Gap of an Ising-like XXZ ferromagnet on the martini lattice

Spins ½ sit on the martini lattice, a honeycomb with every second site replaced by a triangle (each triangle site has 2 triangle bonds and 1 linking bond; each lone site has 3 linking bonds). H sums a term h over the bonds: P + (1/2)Q on triangle bonds and (1/2)P + (1/4)Q on linking bonds, where P projects on |↑↑⟩ − |↓↓⟩ and Q on the singlet. Bound the least nonzero level Δ in the limit of large tori.

All bounds are rounded outwards (lower ones down, upper ones up). The percentage width comes from the printed bounds.

In Pauli matrices, h = 3/8 − (3/8)XX′ + (1/8)YY′ + (1/8)ZZ′ on triangle bonds and h = 3/16 − (3/16)XX′ + (1/16)YY′ + (1/16)ZZ′ on linking bonds. The two uniform products of |↑⟩ ± |↓⟩ have zero energy, and overlap by 0 per site.

Upper bounds. Call one ground state's spin 0 and the orthogonal spin 1. Then h on triangle bonds gives 01 the energy 3/4, with amplitude 1/4 for 01 ↔ 10; h on linking bonds gives 01 the energy 3/8, with amplitude 1/8 for 01 ↔ 10. Waves of a few flips become orthogonal to both ground states on large tori. One flip spread evenly over all sites costs 3/2 × 1 + 3/2 × 1/2 = 9/4. The normalized uniform waves of one flip on triangle sites and one flip on lone sites have the matrix [[19/8,√3/8], [√3/8,9/8]], whose lowest level gives Δ ≤ 1.09. The best one-flip Bloch wave found gives Δ ≤ 1.05.

Lower bounds come from H² ≥ γH. In H², products of disjoint bonds are ≥ 0, and adjacent ones obey {h,h′} ≥ −c(h + h′), with c set by the worse parity sector of three spins:
linking then linking, on ↑↑↑, ↓↓↑, ↓↑↓, ↑↓↓: h + h′ = [[4,−2,0,−2], [−2,3,−1,0], [0,−1,2,−1], [−2,0,−1,3]]/8, {h,h′} = [[8,−6,4,−6], [−6,4,−3,5], [4,−3,2,−3], [−6,5,−3,4]]/64, c = 1/24
linking then triangle, on ↑↑↑, ↓↓↑, ↓↑↓, ↑↓↓: h + h′ = [[6,−2,0,−4], [−2,4,−2,0], [0,−2,3,−1], [−4,0,−1,5]]/8, {h,h′} = [[8,−6,4,−6], [−6,4,−3,5], [4,−3,2,−3], [−6,5,−3,4]]/32, c = (−16 + √418)/72 ≤ 0.062
triangle then triangle, on ↑↑↑, ↓↓↑, ↓↑↓, ↑↓↓: h + h′ = [[4,−2,0,−2], [−2,3,−1,0], [0,−1,2,−1], [−2,0,−1,3]]/4, {h,h′} = [[8,−6,4,−6], [−6,4,−3,5], [4,−3,2,−3], [−6,5,−3,4]]/16, c = 1/12
Also (1/2)h ≤ h² ≤ h on triangle bonds and (1/4)h ≤ h² ≤ (1/2)h on linking bonds. So the weakest bonds, the linking ones, are left with γ = 1/4 − 2 × 0.062 − 2 × 1/24, and Δ ≥ 16/375.

Knabe's argument squares the star of bonds at each site, which counts each adjacent pair once and each h² twice. The star of 3 at triangle sites has gap ≥ 0.361 (a root of 32x³ − 96x² + 72x − 15) and the star of 3 at lone sites has gap (3 − √3)/4 ≥ 0.316. Then the weakest bonds, the triangle ones, are left with γ = 0.361 + 0.361 − 1 ≈ −0.28, which proves nothing.
The triangles of bonds have gap 5/4. Square each instead, correct the count of h², and pay c for the adjacent pairs left over. Then the weakest bonds, the linking ones, are left with γ = 1/4 − 2 × 0.062 − 2 × 1/24, and Δ ≥ 16/375.

A semidefinite program instead splits H² − γH, sharing out its nearby products and each P and Q among clusters so that every cluster's operator is ≥ 0:
clusters added | shapes so far | unknown weights | Δ ≥ | seconds
three connected sites | 3 | 8 | 0.280 | 0.04
a site with its neighbours and all their mutual bonds | 5 | 21 | 0.331 | 0.05
all connected sets of 4 | 7 | 36 | 0.362 | 0.09
all connected sets of 5 | 12 | 95 | 0.366 | 0.2
Without the products of disjoint bonds, the last row would give 0.333.

So 0.366 ≤ Δ ≤ 1.05, a width of 65% of the upper bound.